A waveguide of width 4 with two bulges

x | 0 | 3 | 5 | 9 | 11 | 13 | 17 | 21 | 23 | 25
ceiling | 4 | 1 | 3 | 5 | 4 | 6 | 5 | 6 | 6 | 5
floor | 0 | −1 | −2 | −1 | 0 | 0 | −1 | 0 | 0 | 1

Two hard walls run straight between these heights, and level beyond them. Bound the eigenvalues λₙ of −∇² below the continuum.

Bounds are rounded outwards (lower ones down, upper ones up), and all levels with the potential V are rounded down. Gaps and percentages come from the printed numbers.

The continuum's edge is π²/16 = 0.6168503. A cross-section of width w costs at least V = π²/w², so the lowest level of −f″ + Vf is a lower bound. Trial states f(x) times the local transverse ground state instead see W = V + (π²(a² + ab + b²)/3 + (a − b)²/4)/w², where a and b are the floor's and ceiling's slopes. So every level of −f″ + Wf is an upper bound (Born–Huang).

x | w | a, b | Ww²
0 to 3 | 4 to 2 | −1/3, −1 | 40π²/27 + 1/9 = 14.73
3 to 5 | 2 to 5 | −1/2, 1 | 5π²/4 + 9/16 = 12.90
5 to 9 | 5 to 6 | 1/4, 1/2 | 55π²/48 + 1/64 = 11.32
9 to 11 | 6 to 4 | 1/2, −1/2 | 13π²/12 + 1/4 = 10.94
11 to 13 | 4 to 6 | 0, 1 | 4π²/3 + 1/4 = 13.41
13 to 17 | 6 | −1/4, −1/4 | 17π²/16 = 10.49
17 to 21 | 6 | 1/4, 1/4 | 17π²/16 = 10.49
21 to 23 | 6 | 0, 0 | π² = 9.870
23 to 25 | 6 to 4 | 1/2, −1/2 | 13π²/12 + 1/4 = 10.94

At the energy edge − κ², the solution that decays on the left starts with f′/f = κ. By Sturm, a level lies lower exactly if f has a node or ends with f′/f < −κ. In unit steps, integrate with each step's least V at κ = 0.56, and with its largest W at κ = 0.52. The integration carries unrounded values.

to x | w there | least V | f′/f | largest W | f′/f
1 | 10/3 | 0.617 | 0.560 | 1.326 | 0.908
2 | 8/3 | 0.888 | 0.715 | 2.072 | 1.279
3 | 2 | 1.388 | 0.994 | 3.683 | 1.810
4 | 7/2 | 0.806 | 0.769 | 3.225 | 1.700
5 | 5 | 0.395 | 0.491 | 1.053 | 0.954
6 | 21/4 | 0.358 | 0.368 | 0.453 | 0.550
7 | 11/2 | 0.326 | 0.286 | 0.411 | 0.398
8 | 23/4 | 0.299 | 0.219 | 0.374 | 0.306
9 | 6 | 0.274 | 0.155 | 0.343 | 0.231
10 | 5 | 0.274 | 0.109 | 0.438 | 0.261
11 | 4 | 0.395 | 0.179 | 0.684 | 0.457
12 | 5 | 0.395 | 0.228 | 0.838 | 0.632
13 | 6 | 0.274 | 0.161 | 0.536 | 0.508
14 | 6 | 0.274 | 0.114 | 0.291 | 0.298
15 | 6 | 0.274 | 0.076 | 0.291 | 0.185
16 | 6 | 0.274 | 0.043 | 0.291 | 0.109
17 | 6 | 0.274 | 0.013 | 0.291 | 0.047
18 | 6 | 0.274 | −0.016 | 0.291 | −0.009
19 | 6 | 0.274 | −0.046 | 0.291 | −0.065
20 | 6 | 0.274 | −0.079 | 0.291 | −0.130
21 | 6 | 0.274 | −0.118 | 0.291 | −0.215
22 | 6 | 0.274 | −0.168 | 0.274 | −0.370
23 | 6 | 0.274 | −0.237 | 0.274 | −0.717
24 | 5 | 0.274 | −0.351 | 0.438 | −2.063
25 | 4 | 0.395 | −0.398 | 0.684 | node

The first ends above −0.56 with no node, so no level is below 0.3032. The second has a node, so λ₁ ≤ 0.3465. These and finer steps give these levels, where with V only the first is a bound:

step | levels with V | with W
1 | 0.3044, 0.3715, 0.4473, 0.5738 | 0.3396, 0.4758, 0.5508
1/4 | 0.3108, 0.3953, 0.4622, 0.5969 | 0.3346, 0.4532, 0.5156
1/32 | 0.3125, 0.4027, 0.4674, 0.6033 | 0.3332, 0.4465, 0.5076

Cutting off a lead 1.5 widths down with a Robin wall of coefficient κ leaves a tail that costs at least its threshold minus κ². So λₙ is at least the smaller of that and the cut region's n-th level, which finite elements bound by Lehmann–Goerisch. The same functions, with tails that decay at the rate κ, give upper bounds. Binding is the edge minus the upper bound.

n | κ | lower | upper | binding/edge | gap/binding
1 | 0.5396 | 0.325566 | 0.325568 | 47.2% | 0.00069%
2 | 0.4307 | 0.431241 | 0.431244 | 30.1% | 0.0016%
3 | 0.3489 | 0.495041 | 0.495043 | 19.7% | 0.0016%

Neumann cuts at x = 0 and 25 leave level 4 at or above 0.6185, so exactly three levels lie below the edge. Of the binding energies of the first three, in steps of 1/32, V gives 104%, 115% and 123%, and W gives 97%, 92% and 90%. The stepped V also has one spurious level.